He⁺ in a spherical cavity with a screening cloud: Temple and Lehmann bounds

In atomic units, H = −½∇² − 2/r + 0.75 − 0.0625r² acts in the 3D continuum region r < 2, with ψ = 0 at r = 2. The terms after the first two are the potential of a uniform cloud of charge −1 that fills the ball. Enclose E, the second level with ℓ = 2. Levels are counted within that sector.

Bounds, including intermediate ones, are rounded outwards (lower ones down, upper ones up). Gaps and percentages come from the printed numbers.

If E < ρ ≤ E₃, the third level, then (H − E)(H − ρ) ≥ 0. That gives Temple's E ≥ ⟨H⟩ − variance/(ρ − ⟨H⟩) whenever ⟨H⟩ < ρ. The terms 0.75 − 0.0625r² are at least 0.5. Removing the wall at r = 2 lowers every level, to the Coulomb level n = 2 + 3 = 5, so E₃ ≥ −2²/(2·5²) + 0.5 = 0.4200. A share 0.11 of the kinetic energy holds −2/r above its level n = 3, −(2/9)/0.11. The other 0.89 sees the empty cavity, whose third level exceeds 18.98, so E₃ ≥ 0.89·18.98 − (2/9)/0.11 + 0.5 ≥ 15.37. The tangent 2/r ≤ (19/32)/r² + 32/19 turns the empty cavity's Bessel order 5/2 into 9/4. That function's third positive zero exceeds 11.972, so E₃ ≥ 11.972²/8 − 32/19 + 0.5 ≥ 16.73. Rounding down, take ρ = 16.7.

Put r = 2x and write the radial function as r² f(x). On 0 < x < 1,
  Hf = [−x f″ − 6f′ − (8 − 6x + 2x³)f]/(8x).
The measure is x⁶ dx, and f needs f(1) = 0. The first three basis functions are
  f₁ = 1 − x,  Hf₁ = −(1/4)/x + 7/4 − (3/4)x − (1/4)x² + (1/4)x³
  f₂ = x − x²,  Hf₂ = −(3/4)/x + 3/4 + (7/4)x − (3/4)x² − (1/4)x³ + (1/4)x⁴
  f₃ = x² − x³,  Hf₃ = −7/4 + 2x + (7/4)x² − (3/4)x³ − (1/4)x⁴ + (1/4)x⁵
i, j | ⟨fᵢ, fⱼ⟩ | ⟨fᵢ, Hfⱼ⟩ | ⟨Hfᵢ, Hfⱼ⟩
1, 1 | 1/252 | 797/55440 | 126283/1441440
1, 2 | 1/360 | 617/55440 | 64531/720720
2, 2 | 1/495 | 1349/144144 | 143567/1441440
1, 3 | 1/495 | 365/41184 | 261329/2882880
2, 3 | 1/660 | 3803/480480 | 1220561/11531520
3, 3 | 1/858 | 631/90090 | 11401163/98017920

The 2×2 secular equation 3003ε² − 43466ε + 106702 = 0 has roots 3.1330 and 11.342 (rounded up), so E ≤ 11.342. Lehmann's vector, which maximizes the Temple bound, is near
  f = 2f₁ − f₂ = 2 − 3x + x²,
  Hf = (1/4)/x + 11/4 − (13/4)x + (1/4)x² + (3/4)x³ − (1/4)x⁴,
with ⟨H⟩ = 16105/4888 ≈ 3.2948 and variance 2.6929. Subtracting 2.6929/13.405 ≈ 0.2009 gives E ≥ 3.093.
The 3×3 secular equation ε³ − 36.4753ε² + 323.041ε − 684.737 ≈ 0 has roots 3.1325, 8.9683 and 24.375 (rounded up), so E ≤ 8.9683. Lehmann's vector is near
  f = 13f₁ − 32f₂ + 18f₃ = 13 − 45x + 50x² − 18x³,
  Hf = (83/4)/x − 131/4 − (119/4)x + (209/4)x² − (9/4)x³ − (25/2)x⁴ + (9/2)x⁵,
with ⟨H⟩ = 37735/4204 ≈ 8.976 and variance 1.287. Subtracting 1.287/7.724 ≈ 0.167 gives E ≥ 8.809.

More polynomials close the gap, which is given relative to Δ = E₃ − E ≈ 8.37:
functions | Ritz upper | Temple with Ritz's vector | Lehmann lower | gap/Δ | seconds
2 | 11.4 | −9.3 | 3.1 | 0.99 | 0.002
3 | 8.97 | 8.69 | 8.82 | 0.018 | 0.003
4 | 8.97 | 8.58 | 8.82 | 0.018 | 0.004
5 | 8.9312 | 8.9247 | 8.9295 | 2.0e-4 | 0.007
7 | 8.930938 | 8.930896 | 8.930926 | 1.4e-6 | 0.009
9 | 8.930936806 | 8.930936718 | 8.930936782 | 2.9e-9 | 0.02

The lower bound that each floor gives, with three functions (the last is min Hψ/ψ for a polynomial with two nodes):
floor | ρ | Lehmann
free atom | 0.42 | no bound
shared kinetic energy | 15.37 | 8.792
inverse-square tangent | 16.73 | 8.826
local energy | 17.29 | 8.837
At ρ = 16.7, raising the lower bound from 8.82 to 8.930936782 closes 74% of the 3-function gap.

Local-energy bounds on the same level with ∂ψ/∂r = −σψ at r = 2:
σ | lower | upper
0 | 5.4112 | 5.4113
0.5 | 5.6933 | 5.6934
5 | 7.4110 | 7.4111
∞ (ψ = 0) | 8.9309 | 8.9310